Casimir bounds for a Heisenberg magnet on a cube

Site i has spin sᵢ and spin vector Sᵢ (ħ = 1). Enclose the lowest eigenvalue E₀ of
  (a) H = S₁·S₂ + 3S₁·S₄ + 4S₁·S₅ + 3S₂·S₃ + 4S₂·S₆ + S₃·S₄ + 4S₃·S₇ + 4S₄·S₈ + S₅·S₆ + 4S₅·S₈ + 4S₆·S₇ + S₇·S₈, with all spins 1/2
  (b) H = S₁·S₂ + S₁·S₄ + S₁·S₅ + S₂·S₃ + S₂·S₆ + S₃·S₄ + S₃·S₇ + S₄·S₈ + S₅·S₆ + S₅·S₈ + S₆·S₇ + S₇·S₈, with all spins 1/2
  (c) H = S₁·S₂ + 2S₁·S₄ + 3S₁·S₅ + S₂·S₃ + S₂·S₆ + 2S₃·S₄ + 2S₃·S₇ + 3S₄·S₈ + S₅·S₆ + 2S₅·S₈ + S₆·S₇ + 2S₇·S₈, with all spins 1

Bounds are rounded outwards (lower ones down, upper ones up). Percentages come from the rounded numbers as printed.

(a) Giving each term its own lowest eigenvalue, E₀ ≥ −51/2. Larger blocks can do better, and the addition of angular momenta solves some of them.

If the spins of two groups of sites add up to p ≥ q, the scalar product of their spin vectors is at least −q(p + 1). Allowing stars (a site with some of its neighbours), write H as the sum of the left sides in
  S₃·S₇ ≥ −(1/2)·(3/2) = −3/4
  S₄·S₈ ≥ −3/4
  S₂·(S₃ + S₆) ≥ −(1/2)·2 = −1
  S₂·(S₁ + S₃ + S₆) ≥ −(1/2)·(5/2) = −5/4
  S₃·(S₂ + S₄ + S₇) ≥ −5/4
  3S₄·(S₁ + S₈) ≥ −3·(1/2)·2 = −3
  4S₅·(S₁ + S₈) ≥ −4·(1/2)·2 = −4
  S₆·(S₂ + S₇) ≥ −1
  S₆·(S₂ + S₅ + S₇) ≥ −5/4
  S₇·(S₃ + S₆) ≥ −1
  S₇·(S₃ + S₆ + S₈) ≥ −5/4
The shared terms add up: 1 + 1 + 1 + 1 = 4 for S₃·S₇, S₂·S₆, S₆·S₇; 1 + 3 = 4 for S₄·S₈; 1 + 1 + 1 = 3 for S₂·S₃. So E₀ ≥ −33/2 = −16.5. Allowing bipartite blocks (two groups with every bond between them) gains nothing.

For an upper bound, take 2a + 3b + 2c + 2d, where a = (1,4)(2,6)(3,7)(5,8), b = (1,5)(2,6)(3,7)(4,8), c = (1,5)(2,3)(4,8)(6,7), d = (1,4)(2,3)(5,8)(6,7) are products of singlets (↑↓ − ↓↑)/√2. Between two of them, Sᵢ·Sⱼ is −3/4 or 3/4 times the overlap if their bonds link i to j in an odd or even number of steps, and otherwise 0. So
  ⟨a|H|a⟩ = (3/4)(−3 − 4 − 4 − 4) = −45/4
  ⟨a|b⟩ = 1/2, ⟨a|H|b⟩ = (3/8)(−3 − 4 − 4 − 4 − 4 − 4) = −69/8
  ⟨a|c⟩ = 1/4, ⟨a|H|c⟩ = (3/16)(−3 − 4 − 3 − 4 − 4 − 4 − 4 − 4) = −45/8
  ⟨a|d⟩ = 1/2, ⟨a|H|d⟩ = (3/8)(−3 − 3 − 4 − 4 − 4 − 4) = −33/4
  ⟨b|H|b⟩ = (3/4)(−4 − 4 − 4 − 4) = −12
  ⟨b|c⟩ = 1/2, ⟨b|H|c⟩ = (3/8)(−4 − 3 − 4 − 4 − 4 − 4) = −69/8
  ⟨b|d⟩ = 1/4, ⟨b|H|d⟩ = (3/16)(−3 − 4 − 3 − 4 − 4 − 4 − 4 − 4) = −45/8
  ⟨c|H|c⟩ = (3/4)(−4 − 3 − 4 − 4) = −45/4
  ⟨c|d⟩ = 1/2, ⟨c|H|d⟩ = (3/8)(−3 − 4 − 3 − 4 − 4 − 4) = −33/4
  ⟨d|H|d⟩ = (3/4)(−3 − 3 − 4 − 4) = −21/2
and ⟨H⟩ = [4·(−45/4) + 12·(−69/8) + 8·(−45/8) + 8·(−33/4) + 9·(−12) + 12·(−69/8) + 12·(−45/8) + 4·(−45/4) + 8·(−33/4) + 4·(−21/2)]/[4 + 12·(1/2) + 8·(1/4) + 8·(1/2) + 9 + 12·(1/2) + 12·(1/4) + 4 + 8·(1/2) + 4] = −1383/92 ≤ −15.0326.

Hence −16.5 ≤ E₀ ≤ −15.0326, a gap of 9.8% of the trial energy's depth below the spectrum's mean (at 0). Numerically (uncertified) E₀ ≈ −15.2550, so the lower bound has 85% of the slack.

(b) Term by term, E₀ ≥ −9.

Allowing stars, write H as the sum of the left sides in
  S₁·(S₂ + S₄ + S₅) ≥ −5/4
  S₃·(S₂ + S₄ + S₇) ≥ −5/4
  S₆·(S₂ + S₅ + S₇) ≥ −5/4
  S₈·(S₄ + S₅ + S₇) ≥ −5/4
So E₀ ≥ −5. Allowing bipartite blocks gains nothing.

For an upper bound, take the state with
  S₁ + S₃ + S₆ + S₈ (spin 2) and S₂ + S₄ + S₅ + S₇ (spin 2) coupled to spin 0, with scalar product −6
In a group of sites at its largest spin p, Sᵢ acts as sᵢ/p times the group's spin, and an inner bond gives sᵢsⱼ. This gives ⟨H⟩ = −3/8 − 3/8 − 3/8 − 3/8 − 3/8 − 3/8 − 3/8 − 3/8 − 3/8 − 3/8 − 3/8 − 3/8 = −9/2 = −4.5.

Hence −5 ≤ E₀ ≤ −4.5, a gap of 11% of the trial energy's depth below the spectrum's mean (at 0). Numerically E₀ ≈ −4.8201, so the upper bound has 64% of the slack.

(c) Term by term, E₀ ≥ −42.

Allowing stars, write H as the sum of the left sides in
  2S₁·S₅ ≥ −2·1·2 = −4
  S₃·S₇ ≥ −1·2 = −2
  S₁·(S₂ + S₄ + S₅) ≥ −1·4 = −4
  S₃·(S₂ + S₄ + S₇) ≥ −4
  S₄·(S₁ + S₃ + S₈) ≥ −4
  S₆·(S₂ + S₅ + S₇) ≥ −4
  2S₈·(S₄ + S₅ + S₇) ≥ −2·1·4 = −8
Here 2 + 1 = 3 for S₁·S₅; 1 + 1 = 2 for S₃·S₇, S₁·S₄, S₃·S₄; 1 + 2 = 3 for S₄·S₈. So E₀ ≥ −30. Allowing bipartite blocks gains nothing.

For an upper bound, take the state with
  S₁ + S₃ + S₆ + S₈ (spin 4) and S₂ + S₄ + S₅ (spin 3) coupled to spin 1 down, with scalar product −15 and ⟨S₁ᶻ⟩ = ⟨S₃ᶻ⟩ = ⟨S₆ᶻ⟩ = ⟨S₈ᶻ⟩ = −5/8, ⟨S₂ᶻ⟩ = ⟨S₄ᶻ⟩ = ⟨S₅ᶻ⟩ = 1/2
  S₇ᶻ = 1
The moments follow from a rule: if spins p and q are coupled to total spin S with Sᶻ = S, the first has the mean z component [S(S+1) + p(p+1) − q(q+1)]/(2S + 2). A bond between separate factors of the state gives ⟨Sᵢᶻ⟩⟨Sⱼᶻ⟩. This gives ⟨H⟩ = −5/4 + 2·(−5/4) + 3·(−5/4) − 5/4 − 5/4 + 2·(−5/4) + 2·(−5/8) + 3·(−5/4) − 5/4 + 2·(−5/4) − 5/8 + 2·(−5/8) = −185/8 = −23.125.

Hence −30 ≤ E₀ ≤ −23.125, a gap of 30% of the trial energy's depth below the spectrum's mean (at 0). Numerically E₀ ≈ −27.5559, so the upper bound has 64% of the slack.